Testing a local energy with a kink for a cubic-plus-quartic potential on the line

(a) A particle on the line has H = −d²/dx² + V with V = 2x⁴ − |x|³/4 (ħ²/2m = 1). E₀ is its lowest energy. It is claimed that ξ = exp(2|x| − 15x²/8) has Hξ/ξ ≥ C = −1/4 for x ≠ 0, and hence that E₀ ≥ C. Check the argument and its conclusion.
(b) As in (a), with V = 9x⁴ − |x|³/4, ξ = exp(2|x| − 11x²/4) and C = 3/2.

Bounds are rounded outwards (lower ones down, upper ones up). Gaps and percentages come from the rounded numbers as printed.

(a) The ground state has no node, so work among even states. By symmetry all formulas are written for x > 0.

With W = −ξ′/ξ = 15x/4 − 2 and U = V + W′ − W²,
  W′ = 15/4 and W² = 225x²/16 − 15x + 4
  U = 2x⁴ − x³/4 − 225x²/16 + 15x − 1/4
  U + 1/4 = 2x⁴ − x³/4 − 225x²/16 + 15x = x(x − 3/2)²(2x + 37/32) + (147/32)x(x − 23/14)² ≥ 0
so the premise is right. But W jumps from 2 to −2 at the origin, which adds −4δ(x) to U. The argument proves only H + 4δ(x) ≥ −1/4.

For real W(x), integrating ‖ψ′ + Wψ‖² by parts gives H = A†A + U, with A = d/dx + W and U = V + W′ − W² (W(0) = 0 leaves no boundary term). As A†A ≥ 0, E₀ ≥ inf U, and a number lies under U if the difference can be written with no negative term. With W = ax, U = 2x⁴ − x³/4 − a²x² + a, and inf U is largest near a = 1.20. For W = x,
  W′ = 1 and W² = x²
  U = 2x⁴ − x³/4 − x² + 1
  U − 3/4 = 2x⁴ − x³/4 − x² + 1/4 = x(x − 1/2)²(2x + 7/4) + (1/4)(x − 1)² + x/16 ≥ 0
so E₀ ≥ 3/4 = 0.75. That exceeds C, so the conclusion happens to be true.

Upper bound. The mean energy of any trial state is at least E₀. The state ψ = e^(−a²x²/2) has ⟨xⁿ⁺²⟩/⟨xⁿ⟩ = (n + 1)/(2a²) and ⟨x⟩ = 1/(√π·a), and kinetic energy a²/2. So ⟨H⟩ = a²/2 + 3/(2a⁴) − 1/(4√π·a³), which has a minimum near a = 1.33, and a = 4/3 gives E₀ ≤ 8/9 + 243/512 − 27/(256√π) < 1.304.

So 0.750 ≤ E₀ ≤ 1.304, a gap of 43% of the zero-point energy (1.28). Numerically (uncertified) E₀ ≈ 1.2755. On the same scale the lower bound misses it by 41%, and the upper by 2.2%. C = −0.25 lies below the numerical E₀ by 119% of that scale.

(b) With W = −ξ′/ξ = 11x/2 − 2 and U = V + W′ − W²,
  W′ = 11/2 and W² = 121x²/4 − 22x + 4
  U = 9x⁴ − x³/4 − 121x²/4 + 22x + 3/2
  U − 3/2 = 9x⁴ − x³/4 − 121x²/4 + 22x = x(x − 1)²(9x + 39/4) + 8x(x − 79/64)² + 31x/512 ≥ 0
so the premise is right. But W jumps from 2 to −2 at the origin, which adds −4δ(x) to U. The argument proves only H + 4δ(x) ≥ 3/2.

With W = ax, U = 9x⁴ − x³/4 − a²x² + a, and inf U is largest near a = 2.05. For W = 2x,
  W′ = 2 and W² = 4x²
  U = 9x⁴ − x³/4 − 4x² + 2
  U − 38/25 = 9x⁴ − x³/4 − 4x² + 12/25 = x(x − 1/2)²(9x + 35/4) + (5/2)(x − 7/16)² + 19/12800 ≥ 0
so E₀ ≥ 38/25 = 1.52. That exceeds C, so the conclusion happens to be true.

Upper bound. The state ψ = e^(−a²x²/2) has ⟨xⁿ⁺²⟩/⟨xⁿ⟩ = (n + 1)/(2a²) and ⟨x⟩ = 1/(√π·a), and kinetic energy a²/2. So ⟨H⟩ = a²/2 + 27/(4a⁴) − 1/(4√π·a³), which has a minimum near a = 1.72, and a = 5/3 gives E₀ ≤ 25/18 + 2187/2500 − 27/(500√π) < 2.234.

So 1.520 ≤ E₀ ≤ 2.234, a gap of 33% of the zero-point energy. Numerically (uncertified) E₀ ≈ 2.1777. On the same scale the lower bound misses it by 30%, and the upper by 2.6%. C = 1.5 lies below the numerical E₀ by 31% of that scale.